Extended Bose–Hubbard model on the honeycomb lattice with second neighbours at filling 1/3

Each site of the infinite honeycomb lattice with second neighbours (short bonds to first and long bonds to second neighbours) holds any number of bosons, n = b†b. A site has 3 short bonds and 6 long bonds.
H = −Σ_short K_ij − 0.1 Σ_long K_ij + ¼ Σ_short n_i n_j + 0.025 Σ_long n_i n_j + Σ u_i, with K_ij = b_i†b_j + h.c. and u = (3/2)n(n − 1).
Bound e, the lowest energy per site at mean density ⟨n⟩ = 1/3.

Bounds and percentage ranges are rounded outwards (lower ends down, upper ends up). Gaps and other percentages come from the printed numbers.

Anderson's bound writes H as a sum of overlapping cluster Hamiltonians h, each at least its lowest level. A chemical potential handles the density: replacing u by v = u + 3.6n shifts e by 1.2. Each h conserves N = Σ n, so small N can be diagonalized (levels at or near the minimum are rounded down, to certified floors). For the tail of large N, h is bounded by a sum of one-site floors, since ±K_ij ≤ n_i + n_j, and n_i n_j ≥ 0.
A short bond has h = −K₁₂ + ¼n₁n₂ + (5/18)(v₁ + v₂). On |1, 1⟩, |2, 0⟩ (symmetrized) it is [9/4, −2; −2, 17/6]. For N = 0…2 the lowest levels are 0, −0.0001, 0.521. For whole n the floor is (5/12)n² − (5/12)n ≥ 0 on each end, so h ≥ 0 for all N.
A long bond has 0.1 times the h of a short bond.
So e ≥ −1.2 + 3/2 × (−0.0001) + 3 × (−0.0001) ≥ −1.201.

For the star of bonds around a site, let h be 0.55u + 1.42n at the centre, plus the mean of 0.35u + 1.16n − 1.5K + 0.375n n_centre over its 3 short neighbours, plus the mean of 0.1u + 0.16n − 0.3K + 0.075n n_centre over its 6 long neighbours. For N = 0…7 the lowest levels are 0, −0.129, −0.163, −0.1757, −0.1759, −0.167, −0.149, −0.123, and none is below −0.089 from there to N = 22. For whole n the floor is 0.825n² − 1.205n ≥ 0.1n − 0.48 on the centre, 0.175n² − (173/600)n ≥ 0.1n − 16/75 on each of 3 tips and 0.025n² − (29/600)n ≥ 0.1n − 0.22 on each of 6 tips, so h ≥ 0.1N − 2.44, which is at least −0.14 from N = 23 on. The stars add up to H with u replaced by u + 2.74n, so e ≥ −137/150 − 0.1759 ≥ −1.090.

Trial states bound e from above. The best Gutzwiller product of one-site states that was found has probabilities P(0), P(1), … ≈ 0.695, 0.277, 0.027, 0.001, <0.001, … with |⟨b⟩| = 0.57. From its unrounded amplitudes, on-site energy 0.09, neighbours' interaction 0.05 and hopping −1.168 give e ≤ −1.028. Products of clusters of 2 sites, holding 1/3 of the short bonds, give −1.032. Those of 3 sites, holding 4/9 of the short bonds and 1/9 of the long bonds, give −1.034. Those of 4 sites, holding 1/2 of the short bonds and 1/4 of the long bonds, give −1.036.

In the table, a cluster's bonds first have equal weights within a class, each with its share of its ends. Then each u, n, K_ij and n_i n_j gets its own weight. The chemical potential is optimized for every entry. Sectors up to the listed N are certified one by one, on symmetric states, which hold the lowest level by Perron–Frobenius. A star's rim is the bonds among its tips. A 4-clique is four mutually bonded sites. An asterisk means that the tail's floor is reached, so a higher N could do better. Gaps from the reweighted bounds to −1.036 are relative to T = 1.17, the size of the hopping energy in the cluster product.
clusters | sites | N ≤ | states in the largest sector | e ≥ (equal) | e ≥ (reweighted) | gap | seconds
bonds | 2, 2 | 24 | 13 | −1.201 | −1.201 | 14% | 0.1
triangles | 3, 3, 3 | 4 | 9 | −1.201 | −1.201 | 14% | 0.06
4-cliques | 4 | 5 | 16 | −1.132 | −1.131 | 8.1% | 0.04
stars | 10 | 22 | 50091 | −1.093 | −1.090 | 4.6% | 24
stars with their rims | 10 | 13 | 83377 | −1.092* | −1.082* | 3.9% | 32

For the stars with their rims, leaving the weights of n, of u or of the bonds unoptimized gives −1.083, −1.086 or −1.087. With all weights free, also making equivalent sites agree on every P(n) up to n = 4 adds nothing visible. Thus −1.082 ≤ e ≤ −1.036, and the Gutzwiller bound is too high by 0.68% to 4.7% of T.

With the hopping scaled by s, using reweighted 4-cliques:
s | e ≥ | Gutzwiller e ≤ | its largest |⟨b⟩|
1/4 | −0.251 | −0.183 | 0.54
1/2 | −0.540 | −0.453 | 0.56
3/4 | −0.834 | −0.738 | 0.57
5/4 | −1.429 | −1.321 | 0.57
3/2 | −1.728 | −1.616 | 0.57
2 | −2.326 | −2.210 | 0.57
As e is concave in s, the true hopping energy at s = 1 is at least (−2.326 + 1.036)/1 = −1.29 and at most (−1.036 + 0.251)/0.75 < −1.046.